Envelope bounds from Coulomb and oscillator tangents

(a) A particle in three dimensions has H = −∇² + V with V = r/2 + √r/2 (ħ²/2m = 1). E(n, ℓ) is the level with n radial nodes and angular momentum ℓ. Enclose E(0, 1), E(0, 2) and E(1, 5).
(b) As in (a), with V = r + √r/2.
(c) As in (a), with V = 4r + √r/2.

Bounds are rounded outwards (lower ones down, upper ones up). Percentage gaps come from the rounded numbers as printed.

(a) Here V′ = 1/2 + 1/(4√r), and
  (r²V′)′ = 3√r/8 + r ≥ 0
  (V′/r)′ = −3/(8r^(5/2)) − 1/(2r²) ≤ 0
So V is convex in −1/r and concave in r². It lies above each tangent A − Z/r, with levels A − Z²/(2n + 2ℓ + 2)², and below each tangent B + ω²r², with levels B + ω(4n + 2ℓ + 3).

E(0, 1). The best Coulomb contact solves r³V′ = 8, near r = 2.29. At r = 9/4, Z = r²V′ = 27/8 and A = V + rV′ = 27/8, so E ≥ 27/8 − (27/32)² = 2727/1024 > 2.66. For the oscillator r³V′ = 25/2 near 2.68. At r = 25/9, ω² = V′/(2r) = 117/1000 and B = V − rV′/2 = 95/72, so E ≤ 95/72 + 5√(117/1000) = 95/72 + 3√130/20 < 3.03.

E(0, 2). The best Coulomb contact solves r³V′ = 18, near r = 3.04. At r = 49/16, Z = r²V′ = 3087/512 and A = V + rV′ = 35/8, so E ≥ 35/8 − (1029/1024)² > 3.36. For the oscillator r³V′ = 49/2 near 3.38. At r = 81/25, ω² = V′/(2r) = 575/5832 and B = V − rV′/2 = 297/200, so E ≤ 297/200 + 7√(575/5832) < 3.69.

E(1, 5). The best Coulomb contact solves r³V′ = 98, near r = 5.44. At r = 49/9, Z = r²V′ = 5831/324 and A = V + rV′ = 259/36, so E ≥ 259/36 − (833/648)² > 5.54. For the oscillator r³V′ = 289/2 near 6.22. At r = 25/4, ω² = V′/(2r) = 6/125 and B = V − rV′/2 = 5/2, so E ≤ 5/2 + 17√(6/125) = 5/2 + 17√30/25 < 6.23.

The bounds, and their gap as a share of the state's kinetic energy, are
level | lower | upper | numerical (uncertified) | kinetic energy (uncertified) | gap
E(0, 1) | 2.66 | 3.03 | 2.926 | 0.843 | 44%
E(0, 2) | 3.36 | 3.69 | 3.591 | 1.05 | 31%
E(1, 5) | 5.54 | 6.23 | 6.041 | 1.81 | 38%

(b) Here V′ = 1 + 1/(4√r), and
  (r²V′)′ = 3√r/8 + 2r ≥ 0
  (V′/r)′ = −3/(8r^(5/2)) − 1/r² ≤ 0
So V is convex in −1/r and concave in r².

E(0, 1). The best Coulomb contact solves r³V′ = 8, near r = 1.89. At r = 16/9, Z = r²V′ = 304/81 and A = V + rV′ = 41/9, so E ≥ 41/9 − (76/81)² = 24113/6561 > 3.67. For the oscillator r³V′ = 25/2 near 2.20. At r = 9/4, ω² = V′/(2r) = 7/27 and B = V − rV′/2 = 27/16, so E ≤ 27/16 + 5√(7/27) = 27/16 + 5√21/9 < 4.24.

E(0, 2). The best Coulomb contact solves r³V′ = 18, near r = 2.50. At r = 64/25, Z = r²V′ = 4736/625 and A = V + rV′ = 158/25, so E ≥ 158/25 − (2368/1875)² > 4.72. For the oscillator r³V′ = 49/2 near 2.77. At r = 25/9, ω² = V′/(2r) = 207/1000 and B = V − rV′/2 = 145/72, so E ≤ 145/72 + 7√(207/1000) < 5.20.

E(1, 5). The best Coulomb contact solves r³V′ = 98, near r = 4.44. At r = 289/64, Z = r²V′ = 93347/4096 and A = V + rV′ = 85/8, so E ≥ 85/8 − (93347/57344)² > 7.97. For the oscillator r³V′ = 289/2 near 5.07. At r = 49/9, ω² = V′/(2r) = 279/2744 and B = V − rV′/2 = 259/72, so E ≤ 259/72 + 17√(279/2744) < 9.02.

The bounds, and their gap as a share of the state's kinetic energy, are
level | lower | upper | numerical (uncertified) | kinetic energy (uncertified) | gap
E(0, 1) | 3.67 | 4.24 | 4.089 | 1.24 | 46%
E(0, 2) | 4.72 | 5.20 | 5.071 | 1.55 | 31%
E(1, 5) | 7.97 | 9.02 | 8.740 | 2.73 | 38%

(c) Here V′ = 4 + 1/(4√r), and
  (r²V′)′ = 3√r/8 + 8r ≥ 0
  (V′/r)′ = −3/(8r^(5/2)) − 4/r² ≤ 0
So V is convex in −1/r and concave in r².

E(0, 1). The best Coulomb contact solves r³V′ = 8, near r = 1.24. At r = 81/64, Z = r²V′ = 13851/2048 and A = V + rV′ = 351/32, so E ≥ 351/32 − (13851/8192)² > 8.10. For the oscillator r³V′ = 25/2 near 1.44. At r = 25/16, ω² = V′/(2r) = 168/125 and B = V − rV′/2 = 115/32, so E ≤ 115/32 + 5√(168/125) = 115/32 + 2√210/5 < 9.40.

E(0, 2). The best Coulomb contact solves r³V′ = 18, near r = 1.62. At r = 25/16, Z = r²V′ = 2625/256 and A = V + rV′ = 215/16, so E ≥ 215/16 − (875/512)² > 10.51. For the oscillator r³V′ = 49/2 near 1.80. At r = 16/9, ω² = V′/(2r) = 603/512 and B = V − rV′/2 = 73/18, so E ≤ 73/18 + 7√(603/512) < 11.66.

E(1, 5). The best Coulomb contact solves r³V′ = 98, near r = 2.87. At r = 25/9, Z = r²V′ = 10375/324 and A = V + rV′ = 845/36, so E ≥ 845/36 − (10375/4536)² > 18.24. For the oscillator r³V′ = 289/2 near 3.27. At r = 49/16, ω² = V′/(2r) = 232/343 and B = V − rV′/2 = 217/32, so E ≤ 217/32 + 17√(232/343) < 20.77.

The bounds, and their gap as a share of the state's kinetic energy, are
level | lower | upper | numerical (uncertified) | kinetic energy (uncertified) | gap
E(0, 1) | 8.10 | 9.40 | 9.052 | 2.92 | 45%
E(0, 2) | 10.51 | 11.66 | 11.363 | 3.68 | 31%
E(1, 5) | 18.24 | 20.77 | 20.125 | 6.56 | 39%